A two-dimensional donor in a disc with a magnetic field and a flux line: Temple and Lehmann bounds

In effective atomic units, H = ½(−i∇ + A)² − 1/r acts in the 2D continuum region r < 4, with ψ = 0 at r = 4. The vector potential A_φ = 0.25r + (1/3)/r describes a uniform field B = 0.5 and a line of 1/3 flux quanta at the centre. States go as e^(imφ). The wave function is regular at r = 0. Enclose E, the lowest level with m = −1. Levels are counted within that sector.

Bounds, including intermediate ones, are rounded outwards (lower ones down, upper ones up). Gaps and percentages come from the printed numbers.

If E < ρ ≤ E₂, the second level, then (H − E)(H − ρ) ≥ 0. That gives Temple's E ≥ ⟨H⟩ − variance/(ρ − ⟨H⟩) whenever ⟨H⟩ < ρ. Here ½(m/r + A_φ)² = (2/9)/r² − 1/6 + 0.03125r², so the kinetic energy has angular momentum 2/3. The terms −1/6 + 0.03125r² are at least −1/6. Removing the wall at r = 4 lowers every level, to the Coulomb level n = 2/3 + 3/2 = 13/6, so E₂ ≥ −1²/(2·(13/6)²) − 1/6 ≥ −0.2732. A share 0.53 of the kinetic energy holds −1/r above its level n = 7/6, −(18/49)/0.53. The other 0.47 sees the empty cavity, whose second level exceeds 1.332, so E₂ ≥ 0.47·1.332 − (18/49)/0.53 − 1/6 ≥ −0.2338. The tangent 1/r ≤ (2/9)/r² + 9/8 turns the empty cavity's Bessel order 2/3 into 0. That function's second positive zero exceeds 5.52, so E₂ ≥ 5.52²/32 − 9/8 − 1/6 ≥ −0.3395. For a higher floor, a polynomial with one node whose local energy Hψ/ψ is proved to exceed 0.577 shows that E₂ does too. Rounding down, take ρ = 0.57.

Put r = 4x and write the radial function as r^(2/3) f(x). On 0 < x < 1,
  Hf = [−3x f″ − 7f′ − (24 + 16x − 48x³)f]/(96x).
The measure is x^(7/3) dx, and f needs f(1) = 0. The first three basis functions are
  f₁ = 1 − x,  Hf₁ = −(17/96)/x + 1/12 + (1/6)x + ½x² − ½x³
  f₂ = x − x²,  Hf₂ = −(7/96)/x − 1/24 + (1/12)x + (1/6)x² + ½x³ − ½x⁴
  f₃ = x² − x³,  Hf₃ = −5/24 + (5/32)x + (1/12)x² + (1/6)x³ + ½x⁴ − ½x⁵
i, j | ⟨fᵢ, fⱼ⟩ | ⟨fᵢ, Hfⱼ⟩ | ⟨Hfᵢ, Hfⱼ⟩
1, 1 | 27/1040 | −6999/1217216 | ≈0.00613364620
1, 2 | 27/1976 | −2469/2173600 | ≈0.00423914920
2, 2 | 27/3344 | 58299/60860800 | ≈0.00403510704
1, 3 | 27/3344 | 35691/243443200 | ≈0.00336909182
2, 3 | 27/5225 | ≈0.00137717002 | ≈0.00407531297
3, 3 | 27/7700 | 3991557/2467203200 | ≈0.00472503684

Alone, f₁ has ⟨H⟩ = −11665/52668 ≈ −0.2215 and variance 0.18720. Subtracting 0.18720/0.7915 ≈ 0.237 gives E ≥ −0.459.
The 2×2 secular equation ε² − 0.413908ε − 0.296690 ≈ 0 has roots −0.37572 and 0.78964 (rounded up), so E ≤ −0.37572. Lehmann's vector, which maximizes the Temple bound, is near
  f = 2f₁ − f₂ = 2 − 3x + x²,
  Hf = −(9/32)/x + 5/24 + (1/4)x + (5/6)x² − (3/2)x³ + ½x⁴,
with ⟨H⟩ = −50713/165960 ≈ −0.306 and variance 0.1094. Subtracting 0.1094/0.876 ≈ 0.125 gives E ≥ −0.431.
The 3×3 secular equation ε³ − 2.76674ε² + 0.214846ε + 0.612692 ≈ 0 has roots −0.40683, 0.58085 and 2.5928 (rounded up), so E ≤ −0.40683. Lehmann's vector is near
  f = 4f₁ − 9f₂ + 5f₃ = 4 − 13x + 14x² − 5x³,
  Hf = −(5/96)/x − 1/3 + (67/96)x + (11/12)x² − (17/3)x³ + 7x⁴ − (5/2)x⁵,
with ⟨H⟩ ≈ −0.3294 and variance 0.08011. Subtracting 0.08011/0.8994 ≈ 0.0891 gives E ≥ −0.4185.

More polynomials close the gap, which is given relative to Δ = E₂ − E ≈ 0.986:
functions | Ritz upper | Temple with Ritz's vector | Lehmann lower | gap/Δ | seconds
1 | −0.22 | −0.46 | −0.46 | 0.24 | 0.002
2 | −0.375 | −0.494 | −0.431 | 0.057 | 0.006
3 | −0.406 | −0.422 | −0.418 | 0.012 | 0.004
4 | −0.40847 | −0.40930 | −0.40862 | 1.5e-4 | 0.005
6 | −0.4085208 | −0.4085254 | −0.4085231 | 2.3e-6 | 0.008
8 | −0.4085209155 | −0.4085209230 | −0.4085209187 | 3.2e-9 | 0.01

The lower bound that each floor gives, with three functions:
floor | ρ | Lehmann
free atom | −0.2732 | −0.5004
shared kinetic energy | −0.2338 | −0.4790
inverse-square tangent | −0.3395 | −0.5936
local energy | 0.577 | −0.4171
At ρ = 0.57, raising the lower bound from −0.418 to −0.4085209187 closes 79% of the 3-function gap.

Local-energy bounds on the same level with ∂ψ/∂r = −σψ at r = 4:
σ | lower | upper
0 | −0.44018 | −0.44017
0.2 | −0.43428 | −0.43427
2 | −0.41802 | −0.41801
∞ (ψ = 0) | −0.40853 | −0.40852